A one-dimensional complex A₃B₃ with contact forces

The real line holds three bosons A of mass 1 and charge −1 and three bosons B of mass 2 and charge 1. H = Σpᵢ²/2mᵢ + Σgᵢⱼδ(xᵢ − xⱼ) over 15 pairs (ħ = 1), with the charges' products g(AA) = 1, g(AB) = −1 and g(BB) = 1. Is A₃B₃ stable, and where is the bottom E of its spectrum?

Decimal bounds are rounded outwards (lower ones down, upper ones up). Percentages come from the printed bounds.

A pair of reduced mass μ has the cusp exp(−κ|x|), with κ = −μg: κ(AA) = −1 × 1/2 = −1/2, κ(AB) = 1 × 2/3 = 2/3 and κ(BB) = −1 × 1 = −1. So AB is bound at −½ × 2/3 × 1 = −1/3.

Hall–Post: the internal kinetic energy is the sum of the pairs' relative ones with weights (mᵢ + mⱼ)/9, and each weight divides that pair's energy. Dropping the AA and BB repulsion leaves E ≥ −9 × (1/3)/(1/3) = −9.

Barta: E is at least the least Hψ/ψ of any positive ψ. The product ψ of the 15 cusps cancels every δ, and decays in each gap at the rate a = Σκ of the pairs spanning it. With vᵢ = −∂ᵢ ln ψ/mᵢ, the ten orderings up to reflection have
ordering | a | v | Hψ/ψ = −Σ½mv²
AAABBB | 1, 3, 6, 2, 0 | −1, −2, −3, 2, 1, 0 | −12
AABABB | 1, 3, 1/3, 2, 0 | −1, −2, 4/3, −5/3, 1, 0 | −20/3
AABBAB | 1, 3, 1/3, −1/3, 0 | −1, −2, 4/3, 1/3, −1/3, 0 | −40/9
AABBBA | 1, 3, 1/3, −1/3, 1 | −1, −2, 4/3, 1/3, −2/3, 1 | −16/3
ABAABB | 1, −1/3, 1/3, 2, 0 | −1, 2/3, −2/3, −5/3, 1, 0 | −32/9
ABABAB | 1, −1/3, 1/3, −1/3, 0 | −1, 2/3, −2/3, 1/3, −1/3, 0 | −4/3
ABABBA | 1, −1/3, 1/3, −1/3, 1 | −1, 2/3, −2/3, 1/3, −2/3, 1 | −20/9
ABBAAB | 1, −1/3, 1/3, −1/3, 0 | −1, 2/3, −1/3, 2/3, −1/3, 0 | −4/3
BAAABB | 0, −1/3, 1/3, 2, 0 | 0, 1/3, −2/3, −5/3, 1, 0 | −8/3
BAABAB | 0, −1/3, 1/3, −1/3, 0 | 0, 1/3, −2/3, 1/3, −1/3, 0 | −4/9
The least value, in AAABBB, proves E ≥ −12. The rate between AB and A₂B₂ is −1/3, so ψ is not normalizable and is no trial state.

The v need not be a gradient. Squaring ∂ᵢ + mᵢvᵢ proves E ≥ −max Σ½mv² whenever the separation speeds of two neighbours, before and after their exchange, add up to at least −2g: −2 for AA, 2 for AB and −2 for BB. The optimum rounds to this, with v reversed and negated in mirror images.
ordering | v | Σ½mv²
AAABBB | −0.01, −0.46, −1.46, 0.95, 0, 0 | 2.07415
AABABB | −0.36, −1.36, 0.03, −0.38, 1, 0 | 2.0627
AABBAB | −0.38, −1.38, 0.54, −0.46, 0.16, 0.73 | 2.0733
AABBBA | −0.25, −1.25, 0.76, 0, −0.48, 0.95 | 2.07175
ABAABB | −0.98, −0.37, 0.24, −0.76, 1.06, 0.06 | 2.0619
ABABAB | −1.31, −0.44, −0.36, 0.17, 0.35, 0.94 | 2.0902
ABABBA | −1.21, −0.27, −0.28, 0.72, −0.28, 1.13 | 2.0794
ABBAAB | −1.03, 0.25, −0.75, 0.72, −0.28, 0.78 | 2.06225
BAAABB | −0.57, 0.82, −0.18, −1.18, 0.84, 0 | 2.0791
BAABAB | −0.92, 0.21, −0.79, 0.21, 0.19, 0.91 | 2.07075
In AABBBA, for instance, AA has 2 × (−1) = −2, AB has 2.01 − 0.01 = 2 with ABABBA, BB has 2 × (−0.76) = −1.52, BB has 2 × (−0.48) = −0.96 and BA has 1.43 + 0.57 = 2 with AABBAB. Hence E ≥ −2.0902.

For an upper bound, let the rate in a gap depend freely on the two groups that it separates: a = 1 for A–A₂B₃, 1.1 for B–A₃B₂, 2.6 for A₂–AB₃, 0.88 for AB–A₂B₂, 2.6 for B₂–A₃B, 4.7 for A₃–B₃ and 1.4 for A₂B–AB₂.
ordering | probability | v | Σ½mv² | contacts Σga
AAABBB | 0.0062 | −1, −1.6, −2.1, 1.05, 0.75, 0.55 | 5.953 | 1 + 2.6 − 4.7 + 2.6 + 1.1 = 2.6
AABABB | 0.0208 | −1, −1.6, 0.6, −1.2, 0.75, 0.55 | 3.725 | 1 − 2.6 − 1.4 − 2.6 + 1.1 = −4.5
AABBAB | 0.0614 | −1, −1.6, 0.6, 0.26, −0.22, 0.55 | 2.534 | 1 − 2.6 + 1.4 − 0.88 − 1.1 = −2.18
AABBBA | 0.0675 | −1, −1.6, 0.6, 0.26, −0.06, 1 | 2.711 | 1 − 2.6 + 1.4 + 0.88 − 1 = −0.32
ABAABB | 0.0614 | −1, 0.06, −0.52, −1.2, 0.75, 0.55 | 2.224 | −1 − 0.88 + 1.4 − 2.6 + 1.1 = −1.98
ABABAB | 0.1813 | −1, 0.06, −0.52, 0.26, −0.22, 0.55 | 1.033 | −1 − 0.88 − 1.4 − 0.88 − 1.1 = −5.26
ABABBA | 0.1995 | −1, 0.06, −0.52, 0.26, −0.06, 1 | 1.210 | −1 − 0.88 − 1.4 + 0.88 − 1 = −3.4
ABBAAB | 0.1813 | −1, 0.06, −0.26, 0.52, −0.22, 0.55 | 1.033 | −1 + 0.88 − 1.4 + 0.88 − 1.1 = −1.74
BAAABB | 0.0558 | −0.55, 0.22, −0.52, −1.2, 0.75, 0.55 | 2.047 | −1.1 + 0.88 + 1.4 − 2.6 + 1.1 = −0.32
BAABAB | 0.1648 | −0.55, 0.22, −0.52, 0.26, −0.22, 0.55 | 0.8562 | −1.1 + 0.88 − 1.4 − 0.88 − 1.1 = −3.6
The unrounded entries give E ≤ −1.4524, and sums of 3, 8 and 24 such functions, which lack in–out correlation between identical particles, give −1.4707, −1.4932 and −1.5044 (1.4 s).

Against E ≤ −1.5044, relative gaps are 498% for Hall–Post, 698% for Barta and 38% for the unrounded v, whose bound is −2.0726 (40 ms). Dropping the AA repulsion lowers that to −3.252. Dropping the BB repulsion lowers that to −3.100.

The same bound on the fragments gives thresholds of at least −1.5938 for A + A₂B₃, at least −1.4321 for AB + A₂B₂, at least −1.3738 for B + A₃B₂, at least −1.2083 for A₂B + AB₂, at least −0.9295 for A₂ + AB₃, at least −0.6572 for B₂ + A₃B and 0 for A₃ + B₃. The upper bound is not below the value for A + A₂B₃, so stability is left open.